Free energy of the Ising ferromagnet in a field on the king's-move lattice

The infinite king's-move lattice has a site at each integer (x,y). Bonds join sites that differ by (1,0), (0,1), (1,−1) or (1,1). Each site has a spin + or −, and δᵢⱼ is 1 for equal spins and 0 otherwise, while uᵢ is 1 for + and 0 for −. The Boltzmann weight has a factor (4/3)^δᵢⱼ for each bond and (4/3)^uᵢ for each site. Up to a shift of the energy's zero, that is H = −ΣJσᵢσⱼ − hΣσᵢ with βJ = 0.144 and βh = 0.144. Bound κ = lim Z^(1/N), where Z sums these weights on a rectangle of N sites with free boundaries. The free energy per site is −kT ln κ.

Bounds are rounded outwards (lower ones down, upper ones up), and the gaps between them come from the printed numbers.

Let λₙ and μₙ be the growth factors of Z per row on an open strip and on a cylinder, with rows of n sites. Building Z column by column instead uses a matrix S that is symmetric, because the weights are mirror symmetric. Rayleigh's principle for S, with half of a strip as trial vector, gives κ^(n−m) ≥ λₙ/λₘ for odd m < n, and tr Sⁿ gives κⁿ ≤ μₙ for even n (Calkin–Wilf).

Each growth factor is the top eigenvalue of a transfer matrix T. Rows equivalent under spatial symmetry form one class. Entry (i, j) sums the weights of all rows of class j that can follow one of class i.

Strip of 1, on +, −: 9T = [16 9; 12 12], so λ₁ = (14 + 4√7)/9 ≈ 2.7314.
Strip of 2, on ++, +−, −−: 2187T = [16384 10368 2916; 9216 10368 5184; 5184 10368 9216] maps (59, 47, 45) to (1585172, 1264320, 1207872), so 1207872/45 ≤ 2187λ₂ ≤ 1264320/47. Numerically, λ₂ ≈ 12.288.
Cylinder of 2, joined both ways round, on ++, +−, −−: 59049T = [1048576 373248 104976; 442368 388800 248832; 186624 373248 589824] maps (18, 11, 10) to (24029856, 14727744, 13363200), so 24029856/18 ≤ 59049μ₂ ≤ 14727744/11. Numerically, μ₂ ≈ 22.625.

Each eigenvalue lies between a Rayleigh quotient and the largest ratio (Tv)ᵢ/vᵢ of a positive vector (Collatz–Wielandt), and what follows uses those enclosures unrounded, or the exact values. The table skips some odd n, takes the best m, and gives the least gap so far in ln κ over the estimated entropy, Δ ≈ 0.406 per site.
n | m | κ ≥ | κ ≤ | gap/Δ | time
2 | 1 | 4.4988 | 4.7566 | 14% | <0.01 s
3 | 1 | 4.5454 | – | 11% | <0.01 s
4 | 3 | 4.6348 | 4.6681 | 1.8% | <0.01 s
5 | 3 | 4.6437 | – | 1.3% | <0.01 s
6 | 5 | 4.6595 | 4.6641 | 0.24% | <0.01 s
8 | 7 | 4.66315 | 4.66377 | 0.033% | <0.01 s
10 | 9 | 4.663655 | 4.663739 | 0.0044% | 0.01 s
12 | 11 | 4.663724 | 4.663736 | 0.00063% | 0.04 s
14 | 13 | 4.6637339 | 4.6637356 | 9.0×10⁻⁵% | 0.2 s
16 | 15 | 4.66373528 | 4.66373550 | 1.2×10⁻⁵% | 0.7 s

The trial vector may also weight the states +, − along each side of the strip: (5, 3) lifts √(λ₃/λ₁) from 4.5454 to 4.6618, and (3, 2) lifts √(λ₅/λ₃) from 4.64371 to 4.66328.

Altogether 1.539816689 ≤ ln κ ≤ 1.539816737. With all weights raised to the powers 1 ∓ 0.0005, μ₁₆ gives κ ≤ 4.66109263 and κ ≤ 4.66638088. As ln κ is convex in that power, chords to κ ≥ 4.66373528 bound its slope, the mean log weight per site: 1.13359 ≤ ⟨ln w⟩ ≤ 1.13422. So the entropy has 0.40559 ≤ ln κ − ⟨ln w⟩ ≤ 0.40623.